A lower bound from overlapping impurity models for tetraphenylene in the Hubbard model

The molecule is C₂₄H₁₆, with the SMILES C1=CC=C2C(=C1)C1=CC=CC=C1C1=CC=CC=C1C1=CC=CC=C21. Its 24 carbons, numbered in that order, have one π orbital each, and the 28 bonds are 1–2–3–4–5–6, 7–8–…–24, 1–6, 4–24, 5–7, 7–12, 13–18 and 19–24. The Hamiltonian is H = −t Σ hᵢⱼ + U Σ nᵢ↑nᵢ↓, where hᵢⱼ = Σσ (c†ᵢσ cⱼσ + h.c.) hops along a bond. Here t = 1 and U = 3, so energies are in units of t.

We bound E₀, the lowest energy of this finite lattice model with 24 π electrons, by writing H as small impurity models plus free electrons.

Bounds are rounded outwards (lower ones down, upper ones up). Gaps and their percentages come from the printed numbers.

The Hückel levels are ±2.532, ±2.157 (twice), ±1.802, ±1.347, ±1.314 (twice), ±1.247, ±0.879, ±0.789 (twice) and ±0.445, so 24 free electrons close a shell below a gap of 0.890. The best determinant found, which breaks spin symmetry with |n↑ − n↓| up to 0.58, gives −16.306 and a matrix-product state of bond dimension 320 gives E₀ ≤ −19.026. The difference, 2.720, serves as the correlation energy.

Let P be the spin-summed density matrix of free electrons at a temperature τ. For τ = 0.7, the best of seven tried for single atoms, the chemical potential is 0.00 and the occupations, each rounded from its full value, are 1.95, 1.91 (×2), 1.86, 1.75, 1.73 (×2), 1.71, 1.56, 1.51 (×2), 1.31, 0.69, 0.49 (×2), 0.44, 0.29, 0.27 (×2), 0.25, 0.14, 0.09 (×2) and 0.05. In P, atom i is tied to just one other orbital, its bath fᵢ ∝ Σ Pᵢⱼcⱼ over j ≠ i. Since 3n↑n↓ = 1.5(n − 1)² + 1.5(n − 1), we take from H, for each atom, the two-orbital piece 1.5(nᵢ − 1)² − vΣσ(c†ᵢσfᵢσ + h.c.), with fᵢ normalized. What remains has no interaction, and the lowest energies of all the parts add up to a lower bound, although the fᵢ overlap. A piece's lowest energy is 0.75 − √(0.5625 + 4v²). Below, fᵢ is row i of 100P, rounded and without its smallest entries, for the first of the equivalent atoms; v is tuned; and the slack is the piece's mean in the symmetry-averaged trial state less its bound.

atoms | fᵢ ∝ | v | energy ≥ | slack
1, 2, 9, 10, 15, 16, 21, 22 | 51c₆ + 50c₂ − 10c₄ − 4c₇ | 0.57 | −0.6146 | 0.081
3, 6, 8, 11, 14, 17, 20, 23 | 51c₂ + 47c₄ − 10c₆ − 5c₂₃ − 4c₁₉ − 3c₇ | 0.55 | −0.5814 | 0.083
4, 5, 7, 12, 13, 18, 19, 24 | 47c₃ + 43c₅ + 42c₂₄ − 10c₁ − 4c₈ − 4c₂₂ − 3c₁₂ − 3c₁₈ − 3c₂₀ | 0.59 | −0.6482 | 0.121

The 24 pieces add up to at least −14.7536. H's one-body matrix less theirs has eigenvalues e = ±1.0818, ±0.7224 (twice), ±0.4245, ±0.1641, ±0.1626 (twice), ±0.1505, ±0.0071 (twice), ±0.0061 and ±0.0003, and the remainder is Σ e(n − 1) over those orbitals. With 24 electrons Σ e(n − 1) is at least −7.224, so E₀ ≥ −7.224 − 14.7536 = −21.9776. The 24 pieces' slacks add up to 2.280, which is 77% of the 2.9516 between this and the upper bound. The pieces take so much hopping that the gap at the Fermi level shrinks from 0.890 to almost nothing in the remainder.

With P unrounded, τ sets how far the baths reach. A piece can also be a bond with its baths (orthogonalized to it and each other), any one-body terms and tuned shares of U. Each bound is found and verified in about 0.07 s for atoms and 0.5 s for bonds, and gaps are shares of the correlation energy.

τ | neighbours' share of Σ Pᵢⱼ², i ≠ j | E₀ ≥ from 24 atoms | gap | E₀ ≥ from 28 bonds | gap
0.1 | 86% | −24.010 | 183% | −21.112 | 77%
0.2 | 88% | −23.537 | 166% | −20.999 | 73%
0.3 | 90% | −22.973 | 145% | −20.793 | 65%
0.5 | 95% | −22.252 | 119% | −20.414 | 51%
0.7 | 97% | −22.011 | 110% | −20.184 | 43%
1 | 99% | −22.028 | 110% | −20.110 | 40%
2 | 99.9% | −22.397 | 124% | −20.518 | 55%

At τ = 1, the 40 connected triples with their baths (up to six orbitals, 16 s) give E₀ ≥ −19.681, a gap of 24%. Without baths, the bounds and gaps are −33.544 (534%) for atoms, −29.245 (376%) for bonds, −24.031 (184%) for triples and −21.353 (86%) for connected sets of four. At best, −19.681 ≤ E₀ ≤ −19.026. At other U, the best of those temperatures give:

U | best determinant | E₀ ≤ | τ | E₀ ≥ from atoms | gap | τ | E₀ ≥ from bonds | gap
1 | −27.543 | −27.910 | 0.3 | −28.662 | 205% | 0.1 | −28.147 | 65%
2 | −21.543 | −23.063 | 0.5 | −24.994 | 127% | 0.7 | −23.802 | 49%
4 | −12.905 | −15.809 | 1 | −19.468 | 126% | 1 | −17.104 | 45%
8 | −6.849 | −8.872 | 2 | −12.637 | 186% | 2 | −10.080 | 60%